Bose–Hubbard model on the cross-linked ladder at fixed chemical potential: moment bootstrap

Each site of the infinite cross-linked ladder (two legs, with both diagonals in every square) holds any number of bosons, n = b†b. A site has 2 leg bonds, 1 rung bond and 2 diagonal bonds.
H = −Σ_leg (b_i†b_j + h.c.) − ½ Σ_rung (b_i†b_j + h.c.) − ¼ Σ_diagonal (b_i†b_j + h.c.) + Σ n_i(n_i − 1) − (3/2) Σ n_i.
Bound e, the lowest energy per site over all particle numbers.

Bounds and proved ranges are rounded outwards (lower ends down, upper ends up). Gaps come from the rounded bounds.

For a first lower bound, dropping (b_i − b_j)†(b_i − b_j) ≥ 0 from every bond leaves n(n − 1) − (9/2)n on each site. For n = 0, 1, 2, … this convex function starts 0, −9/2, −7, −15/2, −6, −5/2, so e ≥ −15/2.

Trial states give the upper bounds −5.856 from a mean-field product with ⟨n⟩ = 2.49 and |⟨b⟩| = 1.53; −5.902 from a product of clusters of 4 sites; −5.935, −5.969, −5.974 and −5.976 from matrix-product states of bond dimension 2, 4, 8 and 12.

The bootstrap works with the moments of a large periodic lattice's ground state, which stays a ground state when averaged over the space group, complex conjugation and the global phase. Let 1 be a neighbour of site 0 across a leg bond, 2 be a neighbour across a rung bond and 3 be a neighbour across a diagonal bond, and average over the choices. Then
e = −(3/2)⟨n⟩ + ⟨b†²b²⟩ − 2⟨b₀†b₁⟩ − ½⟨b₀†b₂⟩ − ½⟨b₀†b₃⟩.
Minimizing this under constraints that the ground state obeys gives a lower bound. For any operators O, the matrix ⟨O†O′⟩ is positive (positivity), and ⟨[H, O]⟩ = 0 (stationarity). As no O can lower the energy, the matrix G(O, O′) = ½⟨O†[H, O′] + O′†[H, O]⟩ is positive too (stability). For example,
G(b, b) = (3/2)⟨n⟩ − 2⟨b†²b²⟩ + 2⟨b₀†b₁⟩ + ½⟨b₀†b₂⟩ + ½⟨b₀†b₃⟩
G(b†, b†) = −3/2 + (5/2)⟨n⟩ + 2⟨b†²b²⟩ − 2⟨b₀†b₁⟩ − ½⟨b₀†b₂⟩ − ½⟨b₀†b₃⟩
G(n, n) = 2⟨b₀†b₁⟩ + ½⟨b₀†b₂⟩ + ½⟨b₀†b₃⟩
G(b², b²) = ⟨b†²b²⟩ − 4⟨b†³b³⟩ + 4⟨b₀†²b₀b₁⟩ + ⟨b₀†²b₀b₂⟩ + ⟨b₀†²b₀b₃⟩
G(b†b², b†b²) = −½⟨b†²b²⟩ − (9/2)⟨b†³b³⟩ − 2⟨b†⁴b⁴⟩ + 4⟨b₀†²b₀b₁⟩ + ⟨b₀†²b₀b₂⟩ + ⟨b₀†²b₀b₃⟩ + 2⟨b₀†³b₀²b₁⟩ + ½⟨b₀†³b₀²b₂⟩ + ½⟨b₀†³b₀²b₃⟩
G(b†², b†²) = −2 + 20⟨n⟩ + 23⟨b†²b²⟩ + 4⟨b†³b³⟩ − 8⟨b₀†b₁⟩ − 2⟨b₀†b₂⟩ − 2⟨b₀†b₃⟩ − 4⟨b₀†²b₀b₁⟩ − ⟨b₀†²b₀b₂⟩ − ⟨b₀†²b₀b₃⟩
G(b, b†b²) = −½⟨b†²b²⟩ − 2⟨b†³b³⟩ + 2⟨b₀†²b₀b₁⟩ + ½⟨b₀†²b₀b₂⟩ + ½⟨b₀†²b₀b₃⟩

The first rung is positivity for the operators 1, b₀², b₀³, and b, b† and n on site 0 and its 5 neighbours. Later rungs add stationarity and stability, which grow with the moments in use, and these groups of operators with their adjoints (not counting any that the first rung has):
hops (10 operators): b_i†b_j, n_j on bonds at site 0
far (48 operators): b within seven steps
cubics (52 operators): b_i, n_i b_i, n_i b_j, b_i†b_j² on the hops' bonds
pairs (21 operators): b_i², b_i b_j there
quartics (31 operators): b_i†²b_i², b_i†²b_i b_j, n_i n_j there
integers: ⟨O†(n₀ − m)(n₀ − m − 1)O′⟩ is positive, for m = 0…3 and O of degree 2 or less
Each dual certificate is checked in interval arithmetic. Its residual is controlled by a priori bounds ⟨b†ᵏbᵏ⟩ ≤ 3.3, 7.4, 16, 32, … for k = 1, 2, …, which follow from G(bᵏ, bᵏ) ≥ 0.

Each row keeps the earlier constraints. Where there was a choice, the first column shows the gap that each candidate would leave, and the best was taken. Gaps to −5.976 are relative to the size of the best trial state's hopping energy, which is 7.11.
gap if added | added | moments | largest matrix | e ≥ | gap | seconds (other candidates excluded)
– | first rung | 13 | 7 | −7.563 | 22% | 0.02
– | stationarity and stability | 20 | 7 | −7.563 | 22% | 0.02
hops 3.0%, far 22%, cubics 4.4%, pairs 22%, quartics 16%, integers 21% | hops | 124 | 17 | −6.186 | 3.0% | 0.07
far 3.0%, cubics 2.0%, pairs 2.2%, quartics 1.8%, integers 3.0% | quartics | 344 | 48 | −6.104 | 1.8% | 0.2
far 1.8%, cubics 1.5%, pairs 1.8%, integers 1.7% | cubics | 764 | 48 | −6.085 | 1.5% | 1
far 0.76%, pairs 1.5%, integers 1.5% | far | 1522 | 56 | −6.030 | 0.76% | 7
pairs 0.76%, integers 0.76% | pairs | 1522 | 56 | −6.030 | 0.76% | 8
– | integers | 1522 | 56 | −6.029 | 0.75% | 8
The last rung has 225 stationarity equations. Its gap is 2.3% without stability, 1.7% without cubics, 1.5% without far, 1.5% without quartics, 1.2% without hops, 0.80% without stationarity, 0.76% without pairs and 0.76% without integers.

Some optimal moments of the first and last rungs follow. They are uncertified, and quantities at an optimum use their unrounded values. Extremizing a moment on the last rung, with the energy held below the best trial state's, proves a range for it. A dash marks a first-rung moment that isn't in e, or a range that wasn't calculated.
moment | first rung | last rung | proved range
⟨n⟩ | 2.75 | 2.52 | 2.46 to 2.60
⟨b†²b²⟩ | 4.81 | 4.93 | 4.69 to 5.24
⟨b₀†b₁⟩ | 2.75 | 2.40 | 2.32 to 2.46
⟨b₀†b₂⟩ | 2.750 | 2.384 | –
⟨b₀†b₃⟩ | 2.750 | 2.365 | –
⟨n₀n₁⟩ | – | 6.136 | –
⟨b†³b³⟩ | – | 7.263 | –
At the last optimum, G(b, b†b²)² ≤ G(b, b) G(b†b², b†b²) reads 1.23² ≤ 1.10 × 6.80. The density is strictly between 2 and 3, which excludes a Mott insulator of integer filling. In all, −6.029 ≤ e ≤ −5.976. Fitted to the last rung's moments, the operator A ≈ b₀ + 0.25n₀b₀ − 0.48 Σ_leg b_j − 0.55 Σ_rung b_j + 0.16 Σ_diagonal b_j + 0.037n₀ Σ_leg b_j − 0.014n₀ Σ_rung b_j + 0.0033n₀ Σ_diagonal b_j − 0.048 Σ_leg n_j b_j − 0.18 Σ_rung n_j b_j + 0.02 Σ_diagonal n_j b_j has ⟨A†A⟩ = 0.00065 before rounding, against 2.5 for its first term alone, so its square is a nearly tight constraint.

With stationarity, stability, hops, quartics and cubics added, at other chemical potentials:
coefficient of Σ n | e ≥ | trial state's e | ⟨n⟩
−1/2 | −3.803 | −3.712 | 1.88 to 2.12
−1 | −4.879 | −4.780 | 2.14 to 2.38
−2 | −7.42 | −7.29 | 2.66 to 2.89
−5/2 | −8.89 | −8.76 | 2.92 to 3.15